Sturmian bounds for Be₂H₅¹²⁺ as a piece of the body-centred cubic lattice

Nuclei 1–7, of charges 4, 1, 4, 1, 1, 1, 1, are fixed at (0,2,1), (1,3,0), (2,0,1), (2,2,1), (3,1,0), (3,3,0) and (3,3,2), in units of 0.5/√3. An electron in ℝ³, at distances r₁, …, r₇ from them, has H = −½Δ − 4/r₁ − 1/r₂ − 4/r₃ − 1/r₄ − 1/r₅ − 1/r₆ − 1/r₇ in atomic units. We enclose its ground energy E.

Bounds are rounded outwards (lower ones down, upper ones up), and the ratios Mv/v up for E's lower bound and down for its upper one. Gaps and percentages of −E come from the printed bounds.

The point group Cs makes the sites within {1,3} and {2,5} equivalent. The table gives the distances Rᵢⱼ, the potential of the other charges Zⱼ, and ⟨H⟩ (rounded up) in each nucleus's own 1s orbital. Distances, overlaps and matrices are shown rounded, but used unrounded.
site | to 1 | to 2 | to 3 | to 4 | to 5 | to 6 | to 7 | Σ Zⱼ/Rᵢⱼ | 1s energy
1 | 0 | 0.5 | 0.816 | 0.577 | 0.957 | 0.957 | 0.957 | 11.8 | −19.5
2 | 0.5 | 0 | 0.957 | 0.5 | 0.816 | 0.577 | 0.816 | 18.4 | −10.4
4 | 0.577 | 0.5 | 0.577 | 0 | 0.5 | 0.5 | 0.5 | 21.9 | −11.0
6 | 0.957 | 0.577 | 0.957 | 0.5 | 0.577 | 0 | 0.577 | 15.6 | −9.95
7 | 0.957 | 0.816 | 0.957 | 0.5 | 0.816 | 0.577 | 0 | 14.5 | −9.79
Site 1 gives E ≤ −19.5, and merging all 13 units of charge gives E ≥ −84.5.

In the inner product of −½Δ + k²/2, k/rᵢ = Σₙ Pᵢₙ/n, where Pᵢₙ projects on the n² Sturmians of shell n about site i (hydrogen orbitals, all with exponent k). So H ≥ −k²/2 exactly when K = Σ ZᵢPᵢₙ/n is at most k (Birman–Schwinger). Past shell N, replacing 1/n by 1/(N+1) raises K and gives a lower bound on E, while replacing it by 0 gives an upper bound. As Σₙ Pᵢₙ = 1, either leaves a finite matrix.

For N = 1, K ≤ 6.5 + ½Σ ZᵢPᵢ₁, and that sum's nonzero eigenvalues are those of Mᵢⱼ = S(Rᵢⱼ)Zⱼ, with the overlap S(R) = (1+kR)e^(−kR). For a positive v, the top one lies between the least and greatest (Mv)ᵢ/vᵢ (Collatz–Wielandt). At k = 8.6, S(0.5) = 0.072, S(0.577) = 0.042, S(0.816) = 0.0072 and S(0.957) = 0.0025. Here are M, with its columns summed over equivalent sites, and a v:
M | 1,3 | 2,5 | 4 | 6 | 7 | v | Mv/v
1 | 4.029 | 0.074 | 0.042 | 0.002 | 0.002 | 1 | 4.150
2 | 0.297 | 1.007 | 0.072 | 0.042 | 0.007 | 1 | 1.426
4 | 0.333 | 0.144 | 1 | 0.072 | 0.072 | 1 | 1.621
6 | 0.020 | 0.083 | 0.072 | 1 | 0.042 | 1 | 1.217
7 | 0.020 | 0.014 | 0.072 | 0.042 | 1 | 1 | 1.148
So K ≤ 6.5 + 4.150/2 ≤ 8.6, and E ≥ −36.98.
For the upper bound, K ≥ Σ ZᵢPᵢ₁. At k = 4.7, S(0.5) = 0.319, S(0.577) = 0.246, S(0.816) = 0.104 and S(0.957) = 0.061. Here are M, with its columns summed over equivalent sites, and a v:
M | 1,3 | 2,5 | 4 | 6 | 7 | v | Mv/v
1 | 4.417 | 0.381 | 0.246 | 0.061 | 0.061 | 5 | 4.741
2 | 1.522 | 1.104 | 0.319 | 0.246 | 0.104 | 2 | 5.564
4 | 1.970 | 0.639 | 1 | 0.319 | 0.319 | 3 | 4.921
6 | 0.489 | 0.492 | 0.319 | 1 | 0.246 | 1 | 5.633
7 | 0.489 | 0.208 | 0.319 | 0.246 | 1 | 1 | 5.065
So K reaches 4.741 ≥ 4.7, and E ≤ −11.045.

More shells, with k tuned, give these bounds in interval arithmetic. Only functions invariant under Cs are needed, as the ground state is positive.
N | functions | tail 13/(N+1) | lower | upper | gap/(−E) | time
1 | 5 | 13/2 | −36.4 | −11.3 | 117% | 20 ms
2 | 22 | 13/3 | −25.7 | −15.7 | 46% | 20 ms
3 | 58 | 13/4 | −22.8 | −19.3 | 16% | 20 ms
4 | 120 | 13/5 | −22.1 | −20.7 | 6.5% | 30 ms
6 | 350 | 13/7 | −21.74 | −21.32 | 2.0% | 90 ms
8 | 768 | 13/9 | −21.65 | −21.45 | 0.93% | 0.4 s
11 | 1870 | 13/12 | −21.607 | −21.524 | 0.39% | 3.1 s
From N = 6 to 11 the gap falls like N^−2.7. The upper bound passes site 1's −19.5 by N = 4. An uncertified Ritz calculation in 337 Gaussians gives −21.573.

A cut only misprices the weight beyond it. Here, uncertified, are the N = 11 trial state's weights ⟨Pᵢₙ⟩ in percent, the Gaussians' ⟨1/rᵢ⟩ = −∂E/∂Zᵢ, and the same derivative of the N = 2 lower bound.
site | n=1 | 2 | 3 | 4 | 5 | 6 | n>6 | ⟨1/rᵢ⟩ | at N=2
1 | 35.6 | 23.7 | 20.1 | 12.0 | 3.5 | 1.7 | 3.4 | 2.56 | 4.26
2 | 8.1 | 28.8 | 33.3 | 14.3 | 6.1 | 2.9 | 6.5 | 1.72 | 2.35
4 | 21.5 | 41.1 | 24.0 | 5.7 | 3.1 | 1.4 | 3.2 | 2.28 | 2.48
6 | 1.9 | 11.7 | 29.7 | 31.3 | 11.9 | 3.4 | 10.1 | 1.27 | 2.15
7 | 1.3 | 9.8 | 28.7 | 33.7 | 12.9 | 3.3 | 10.3 | 1.23 | 2.14
So ⟨−½Δ⟩ ≈ −21.57 + 8×2.56 + 2×1.72 + 2.28 + 1.27 + 1.23 ≈ 7.1. Cutting only some sites from 8 shells to 2 drops the lower bound from −21.65 to −22.93 for {1,3} (5.9% of −E), −22.07 for {2,5} (2.0%), −22.01 for {7} (1.7%), −22.00 for {6} (1.6%) and −21.76 for {4} (0.51%).